Rydberg blockade on a king's graph with vacancies (10 atoms), at detuning Δ = −1

10 atoms sit on a square grid of spacing 1 (dots are empty):
  1  2  3  4
  5  6  .  7
  8  .  9 10
A radius of 1.6 blockades 17 pairs: 1–2, 1–5, 1–6, 2–3, 2–5, 2–6, 3–4, 3–6, 3–7, 4–7, 5–6, 5–8, 6–8, 6–9, 7–9, 7–10, 9–10. No such pair may be doubly excited. In units of half the Rabi frequency, H = −Σ σˣᵢ − Δk on the allowed configurations, where k counts excited atoms and Δ = −1. Bound the lowest energy E₀.

Bounds, including those on Hψ/ψ, ⟨k⟩ and the cliques' levels, are rounded outwards (lower ones down, upper ones up). Widths come from the printed bounds.

Keeping the blockade only inside the cliques {1,2,5,6}, {3,4,7}, {8}, {9,10} enlarges the space, which can only lower the energy. Each clique is then a superatom whose drive grows as √size, with lowest level −(−1 + √(1 + 4×4))/2 > −1.562, −(−1 + √(1 + 4×3))/2 > −1.303, −(−1 + √(1 + 4×2))/2 = −1 and −(−1 + √(1 + 4×1))/2 > −0.619, so E₀ ≥ −1.562 − 1.303 − 1 − 0.619 = −4.484.

Off-diagonal elements are ≤ 0, so E₀ ≥ min Hψ/ψ for any ψ > 0 (Barta). The N(k) configurations with k excitations leave at most F(k) atoms free to be excited. Take ψ = 0.46ᵏ. Then Hψ/ψ (last column) is lowest for an excited set that leaves the most free:
k | N | such a set | its free atoms | F | −k/0.46 + k − 0.46F ≥
0 | 1 | {} | {1…10} | 10 | −4.6
1 | 10 | {4} | {1,2,5,6,8,9,10} | 7 | −4.4
2 | 28 | {1,8} | {3,4,7,9,10} | 5 | −4.65
3 | 24 | {1,3,8} | {9,10} | 2 | −4.45
4 | 6 | {1,3,8,9} | {} | 0 | −4.7
So this ψ gives E₀ ≥ −4.70. From above, ψ = 0.4ᵏ weights the rows by N×0.16ᵏ ≈ 1, 1.60, 0.717, 0.0983, 0.00393. The unrounded weights give ⟨k⟩ ≥ 0.978, so E₀ ≤ −(−1 + 2/0.4)⟨k⟩ ≤ −3.91.

Now let ψ be any function of k. Barta gives E₀ ≥ −4.52 if every ratio r(k) = ψ(k+1)/ψ(k) has F(k)r(k) ≤ 4.52 + k − k/r(k−1). Rounding each down:
  r(0) = 4.52/10 → 0.452
  r(1) = (4.52 + 1 − 1/0.452)/7 → 0.472
  r(2) = (4.52 + 2 − 2/0.472)/5 → 0.456
  r(3) = (4.52 + 3 − 3/0.456)/2 → 0.47
and finally 4.52 + 4 − 4/0.47 ≈ 0.0094 ≥ 0. This is a tridiagonal eigenproblem with squared off-diagonals (k+1)F(k) = 10, 14, 15, 8. Rayleigh's upper bound replaces F(k) by its mean (k+1)N(k+1)/N(k), giving 10, 2²×28/10 ≈ 11.2, 3²×24/28 ≈ 7.71, 4²×6/24 ≈ 4.00.

Or each excited atom brings its own factor:
atoms | neighbours | factor | true occupation ≈
4 | 4: {3,7} | 0.47 | 0.16
8 | 8: {5,6} | 0.59 | 0.19
10 | 10: {7,9} | 0.47 | 0.15
1 | 1: {2,5,6} | 0.42 | 0.14
9 | 9: {6,7,10} | 0.47 | 0.12
2 | 2: {1,3,5,6} | 0.42 | 0.09
3 | 3: {2,4,6,7} | 0.47 | 0.09
5 | 5: {1,2,6,8} | 0.32 | 0.07
7 | 7: {3,4,9,10} | 0.31 | 0.05
6 | 6: {1,2,3,5,8,9} | 0.32 | 0.03
Of the 69 configurations, none is worse than the first of these three:
  {4,6,10} excited, none free: 3 − 2/0.47 − 1/0.32 ≥ −4.381
  {4,5,10} excited, none free: 3 − 2/0.47 − 1/0.32 ≥ −4.381
  {4,5,9} excited, none free: 3 − 2/0.47 − 1/0.32 ≥ −4.381
So E₀ ≥ −4.381, against −4.70 with one factor.

Barta's and Rayleigh's bounds, each optimized separately, with parameters counted after symmetry and widths relative to the 3.9905 that driving provably gains:
  ψ(k), from the two tridiagonal eigenvalues (4 parameters): [−4.5176, −3.9223], 15%
  a factor per excited atom (10 parameters): [−4.2898, −3.9860], 7.6%
  × a function of k (13 parameters): [−4.1287, −3.9879], 3.5%
  × a factor per free atom (19 parameters): [−4.0067, −3.9904], 0.41%
  × pair factors at distance 2 in the blockade graph (32 parameters): [−3.9962, −3.9905], 0.14%
  eigenvector (all 69 configurations): [−3.9906, −3.9905]

Elsewhere ψ(k) gives [−2.17, −2.05] at Δ = −4, [−6.17, −5.18] at Δ = 0, [−11.21, −9.90] at Δ = 2 and [−80.40, −80.19] at Δ = 20. For large Δ the ends approach −4Δ − 8/Δ and −4Δ − 4.00/Δ.